Quantum Max Cut on a graph with 9 vertices and 11 edges

On 9 qubits, hᵢⱼ = (1 − SWAPᵢⱼ)/2 projects on a singlet. Bound the top eigenvalue λ of Σ hᵢⱼ over the 11 edges 1–2, 1–3, 2–3, 3–4, 3–7, 4–5, 4–9, 5–6, 6–7, 7–8, 8–9.

Bounds are rounded outwards (lower ones down, upper ones up). Percentages come from the printed bounds, and the share of λ that the matching achieves is rounded down.

Any state's score bounds λ from below. A maximum cut, {1,3,5,7,9} | {2,4,6,8}, misses 1–3, 3–7, and scores 9/2 as a product state. Singlets on the matching 1–3, 4–9, 5–6, 7–8 leave 1/4 on the other edges, and score 4 + 7/4 = 5.75.

From above, a star of d edges has Σh ≤ (d+1)/2, so the positive parts of 2⟨h⟩ − 1 form a fractional matching. Its dual, yᵢ + yⱼ ≥ 1 with y = 1/2 on every vertex, gives λ ≤ (11 + 4.5)/2 = 7.75.

Squares of Hermitian operators are nonnegative, and expand by h² = h and {hᵢⱼ, hᵢₖ} = (hᵢⱼ + hᵢₖ − hⱼₖ)/2. Images are under the 8 symmetries generated by (4 7)(5 6)(8 9), (4 7)(5 8)(6 9) and (1 2).
  (3 − 2(h₃₄ + h₃₇))² = 9 − 6(h₃₄ + h₃₇) − 2h₄₇, weight 3
  (2 − (h₃₄ + h₄₅ + h₄₉))² = 4 − 2(h₃₄ + h₄₅ + h₄₉) − 0.5(h₃₅ + h₃₉ + h₅₉), weight 15, 2 images
  (4 − 2h₄₅ − 3h₅₆)² = 16 − 9h₄₅ − 12h₅₆ − 3h₄₆, weight 2, 4 images
  (3 − 2(h₁₂ + h₁₃ + h₂₃))² = 9 − 6(h₁₂ + h₁₃ + h₂₃), weight 8
The weighted sum is ≥ 0, with constant 3×9 + 2×15×4 + 4×2×16 + 8×9 = 347. Dropping non-edges, each coefficient of −h should reach 48:
  1–2: 8×6 = 48
  1–3, 2–3: 8×6 = 48
  3–4, 3–7: 3×6 + 15×2 = 48
  4–5, 4–9, 6–7, 7–8: 15×2 + 2×9 = 48
  5–6, 8–9: 2×2×12 = 48
So λ ≤ 347/48 < 7.2292.

Diagonalization certifies 6.48770 ≤ λ ≤ 6.48771. Measured from the lower end, the stars are 19% off and these squares 11%. At level k of a hierarchy, a semidefinite program finds the best sum of squares of degree-k polynomials in Paulis or swaps:
  Pauli level 1 (12 moments): λ ≤ 8.8677, 37% off
  swap level 1 (91 moments): λ ≤ 6.6372, 2.3% off
  Pauli level 2 (91 moments, 0.1 s): λ ≤ 6.5617, 1.1% off
  swap level 1 plus products of two edges (177 moments, 0.2 s): λ ≤ 6.48771, <0.001% off

Uncertified ⟨h⟩ at swap level 1 (in brackets, the top eigenstate), for one edge of each symmetry class: 0.69 (1.00) on 1–2, 0.41 (0.25) on 1–3, 0.57 (0.45) on 3–4, 0.64 (0.69) on 4–5, 0.72 (0.66) on 5–6. The relaxation puts 7.600 on the 21 pairs within {3…9}, where a total spin ≥ 1/2 allows (7 − 1)(7 + 3)/8 = 7.5. That constraint alone gives 6.6282, closing 6% of the gap. Summed before rounding, the relaxation puts 3.135 on 3–4, 3–7, 4–5, 5–6, 6–7, whose top eigenvalue is ≈ 3.118. That constraint with its symmetry images gives 6.6362, closing 1% of the gap.

Total spin 9/2 scores 0. For each lower total spin S, the top eigenvalue, and its bound from swap level 1 with ⟨hS²⟩ = S(S+1)⟨h⟩ imposed:
  S = 7/2, irrep [8,1], dimension 9 − 1 = 8: x/2 ≈ 2.725, where x² − 6x + 3 = 0; bound 2.725
  S = 5/2, irrep [7,2], dimension 36 − 9 = 27: x/2 ≈ 4.384, where x⁴ − 20x³ + 138x² − 388x + 364 = 0; bound 4.702
  S = 3/2, irrep [6,3], dimension 84 − 36 = 48: 5.880; bound 6.124
  S = 1/2, irrep [5,4], dimension 126 − 84 = 42: x/2 ≈ 6.488, where x³ − 26x² + 210x − 532 = 0; bound 6.636
Only S = 1/2 has a bound reaching λ.

By the printed squares alone, the matching achieves 5.75/7.2292 ≥ 79.5% of λ.